A particle in a polyomino of 17 squares

· · · A · B
C D E F G H
I J K L M ·
N O P · · ·
Q · · · · ·

A to Q are unit squares. Bound the lowest eigenvalue λ of the continuum −∇² in the lettered region, with ψ = 0 on its walls. Then bound the probabilities of some well-occupied squares.

Bounds, including those on probabilities, are rounded outwards (lower ones down, upper ones up). Gaps and the probabilities' ranges come from the printed bounds.

Enlarging the region lowers λ, so the enclosing 6×5 box gives λ ≥ π²(1/36 + 1/25) ≥ 0.6689. Rounding it into a disc of the same area 17 also lowers it (Faber–Krahn), so λ ≥ 2.4048²π/17 ≥ 1.068. Along a wall-to-wall chord of length ℓ, the kinetic energy is at least π²/ℓ² per unit probability. Summed over the axis-parallel chords through a point, 1/ℓ² is 1/36 + 1/16 = 13/144 in C; 1/25 + 1/16 = 41/400 in I; 1/36 + 1/9 = 5/36 in D, E and F; 1/25 + 1/9 = 34/225 in J, K and L; 1/16 + 1/9 = 25/144 in N; 1/9 + 1/9 = 2/9 in O and P; and no less in A, B, G, H, M and Q. So λ ≥ 13π²/144 ≥ 0.8910.

The inscribed 3×3 rectangle CDEIJKNOP gives λ ≤ 2π²/9 ≤ 2.194. A better trial state mixes the normalized ground states of two rectangles, each extended by zero: u₁ on CDEIJKNOP (3×3, level 2.194) and u₂ on CDEFGIJKLM (5×2, level 2.863). Where they overlap, (∫uᵢuⱼ, ∫∇uᵢ·∇uⱼ) is (0.593, 0.886) for u₁u₂. These are rounded to the safe side, and ψ = 5u₁ + 2u₂ has ∫ψ² ≥ 40.86 and ∫|∇ψ|² ≤ 84.022, so λ ≤ 2.057.

Hersch's method gives each shared edge its own number p, and adds p∫ψ² over that edge to the energy on one side and −p∫ψ² on the other, which changes nothing in total. Each square then separates into intervals with these Robin coefficients at their ends (∞ at walls), and λ is at least the lowest square's level. The table gives each interval's two coefficients and its ground state, with rounded constants and coordinates measured within the square, and adds up the exact levels, each rounded down.

square | x ends: ground state | y ends: ground state | level ≥
A | (∞, ∞): sin(πx) | (−2.86, ∞): sinh(2.84(1−y)) | 9.869 − 8.069 = 1.800
B | (∞, ∞): sin(πx) | (−2.86, ∞): sinh(2.84(1−y)) | 9.869 − 8.069 = 1.800
C | (∞, −0.75): sin(0.845x) | (−0.61, ∞): sin(1.04(1−y)) | 0.713 + 1.082 = 1.795
D | (0.75, 0.03): cos(0.794x − 0.76) | (−0.58, ∞): sin(1.08(1−y)) | 0.631 + 1.159 = 1.790
E | (−0.03, 0.18): cos(0.371x + 0.081) | (−0.38, ∞): sin(1.28(1−y)) | 0.137 + 1.645 = 1.782
F | (−0.18, 1.27): sin(0.790(1−x) + 0.56) | (−0.14, 2.86): sin(1.08(1−y) + 0.36) | 0.624 + 1.167 = 1.791
G | (−1.27, 2.1): sinh(1.21(1−x) + 0.66) | (0.44, ∞): sin(1.81(1−y)) | −1.467 + 3.273 = 1.806
H | (−2.1, ∞): sinh(2.03(1−x)) | (∞, 2.86): sin(2.44y) | −4.116 + 5.934 = 1.818
I | (∞, −0.74): sin(0.861x) | (0.54, 0.61): cos(1.02y − 0.49) | 0.740 + 1.046 = 1.786
J | (0.74, 0.12): cos(0.854x − 0.71) | (0.58, 0.58): cos(1.03y − 0.51) | 0.728 + 1.056 = 1.784
K | (−0.12, 0.96): cos(0.749x + 0.16) | (1.09, 0.38): cos(1.11y − 0.78) | 0.561 + 1.227 = 1.788
L | (−0.96, 0.9): cosh(0.970(1−x) + 1.6) | (∞, 0.14): sin(1.66y) | −0.942 + 2.739 = 1.797
M | (−0.9, ∞): sin(0.542(1−x)) | (∞, −0.44): sin(1.23y) | 0.294 + 1.503 = 1.797
N | (∞, −0.5): sin(1.17x) | (2.86, −0.54): sin(0.657y + 0.23) | 1.358 + 0.431 = 1.789
O | (0.5, 0.19): cos(0.796x − 0.56) | (∞, −0.58): sin(1.08y) | 0.632 + 1.159 = 1.791
P | (−0.19, ∞): sin(1.44(1−x)) | (∞, −1.09): sinh(0.524y) | 2.072 − 0.275 = 1.797
Q | (∞, ∞): sin(πx) | (∞, −2.86): sinh(2.84y) | 9.869 − 8.069 = 1.800

Hence λ ≥ 1.782, set by E. Subdividing tightens this. Each row below uses the optimal p on its grid for the lower bound, and Rayleigh–Ritz with piecewise biquadratic functions for the upper one. Graded parts grow as 1:3:5:… from both ends.

parts per side | numbers p | functions | lower | upper | gap/upper | time
1 | 22 | 45 | 1.789 | 1.889 | 5.3% | 7 ms
2 equal | 112 | 225 | 1.826 | 1.878 | 2.8% | 20 ms
4 equal | 496 | 993 | 1.850 | 1.874 | 1.3% | 50 ms
8 equal | 2080 | 4161 | 1.8615 | 1.8716 | 0.54% | 0.2 s
8 graded | 2080 | 4161 | 1.8654 | 1.8707 | 0.28% | 0.2 s
16 graded | 8512 | 17025 | 1.8690 | 1.8706 | 0.086% | 1.1 s

The certificate's 1.782 closes 89% of the gap between Faber–Krahn's 1.068 and the upper bound 1.8706.

Add a potential ±v where the ground state has probability P. As a trial state it gives λ(±v) ≤ λ ± vP, so with λ ≤ 1.8706, Hersch's lower bounds on λ(+v) and λ(−v) confine P.

place | v | λ(+v) ≥ | λ(−v) ≥ | proved range of P | best trial state
J | 0.2 | 1.9226 | 1.8110 | 26.0% to 29.8% | 28.0%
K | 0.2 | 1.9069 | 1.8272 | 18.1% to 21.7% | 19.9%
D | 0.5 | 1.9134 | 1.8171 | 8.5% to 10.7% | 9.6%
E | 0.5 | 1.9106 | 1.8193 | 8.0% to 10.3% | 9.1%